Ground state of a quantum graph with one independent loop and three Dirichlet ends

The wires are CE, CF, DH, FH of length 1; AC, CD, AO, HO of length 2; AB, FG, DO of length 3. On each, the Hamiltonian is −d²/dx². At an end marked O, ψ = 0. At the vertices A to H, ψ is continuous and its outgoing slopes add up to zero. Bound the lowest level λ₁.

Bounds are rounded outwards (lower ones down, upper ones up), and the tabulated energies are rounded up. Gaps come from the printed bounds.

The total length is 21, and cutting AB, CE or FG would isolate a part from O, so rearrangement onto an interval with one free end gives λ₁ ≥ π²/1764 ≥ 0.00559.

The torsion function w solves −w″ = 1. Its vertex values, named after the vertices, obey Σ(own − neighbour's)/ℓ = Σℓ/2, summed over a vertex's wires, of lengths ℓ:

8A − 2B − 3C = 21
−2A + 2B = 9
−A + 6C − D − 2E − 2F = 6
−3C + 11D − 6H = 18
−2C + 2E = 1
−6C + 14F − 2G − 6H = 15
−2F + 2G = 9
−2D − 2F + 5H = 4

So (A, B, C, D, E, F, G, H) = (134, 179, 168, 132, 173, 168, 213, 128)/10.

wire | ℓ | w, with x from the first end | maximum | ∫w | ∫w²
AB | 3 | 67/5 + 3x − x²/2 | 179/10 at B | 246/5 | 812
AC | 2 | 67/5 + 27x/10 − x²/2 | 84/5 at C | 463/15 | 478
CD | 2 | 84/5 − 4x/5 − x²/2 | 84/5 at C | 92/3 | 472
CE | 1 | 84/5 + x − x²/2 | 173/10 at E | 257/15 | 294
CF | 1 | 84/5 + x/2 − x²/2 | 677/40 at x = 1/2 | 16.88 | 285
DH | 1 | 66/5 + x/10 − x²/2 | 13.21 at x = 1/10 | 157/12 | 171
FG | 3 | 84/5 + 3x − x²/2 | 213/10 at G | 297/5 | 1182
FH | 1 | 84/5 − 7x/2 − x²/2 | 84/5 at F | 14.88 | 223
AO | 2 | 67/5 − 57x/10 − x²/2 | 67/5 at A | 211/15 | 129
DO | 3 | 66/5 − 29x/10 − x²/2 | 66/5 at D | 441/20 | 206
HO | 2 | 64/5 − 27x/5 − x²/2 | 64/5 at H | 202/15 | 118

For a positive function, the least value of −w″/w is a lower bound (Barta), so λ₁ ≥ 1/max w ≥ 0.04694. As a trial state, w gives λ₁ ≤ ∫w/∫w² ≈ 281.7/4370, at most 0.06447.

A bound on λ₂ comes from the trace of the Green function. Between vertices it is the inverse R of the conductance matrix, and 180R has the lower triangle

A: 244
B: 244 784
C: 128 128 256
D: 72 72 144 216
E: 128 128 256 144 436
F: 98 98 196 144 196 271
G: 98 98 196 144 196 271 811
H: 68 68 136 144 136 166 166 196

Setting ψ = 0 at all vertices lowers no level, and reduces Σ1/λₙ by T = Σℓ(Rᵤᵤ + Rᵤᵥ + Rᵥᵥ)/3 = (3816 + 1256 + 1232 + 948 + 723 + 556 + 4059 + 633 + 488 + 648 + 392)/540 = 1639/60. It leaves the lowest levels π²/9 and π²/9. So 1/λ₁ ≤ T + 9/π², or λ₁ ≥ 0.03542, and 1/λ₂ ≤ T + 18/π² − 1/0.06447, or λ₂ ≥ 0.0733.

With more digits, the energy of w is 281.700/4370.13 ≈ 0.0644603, and its variance is 21/4370.13 − 0.0644603² ≈ 0.0006502. Temple's bound is 0.0644603 − 0.0006502/(0.0733 − 0.0644603), which leaves nothing. Each further step solves −v″ = w and replaces w by v. The table gives its energy and variance, and Temple's bound both with λ₂ ≥ 0.0733 and with λ₂ ≥ 0.149, which an exact count of levels proves.

step | upper | variance | lower, with 0.0733 | with 0.149 | smaller gap/upper | time so far
1 | 0.064461 | 0.0006502 | no bound | 0.05676 | 12% | <1 ms
2 | 0.063689 | 6.68×10⁻⁶ | 0.062993 | 0.063610 | 0.12% | 2 ms
3 | 0.06366036 | 3.64×10⁻⁷ | 0.0636225 | 0.0636560 | 0.0068% | 3 ms
4 | 0.063658082 | 3.65×10⁻⁸ | 0.06365429 | 0.06365765 | 0.00068% | 4 ms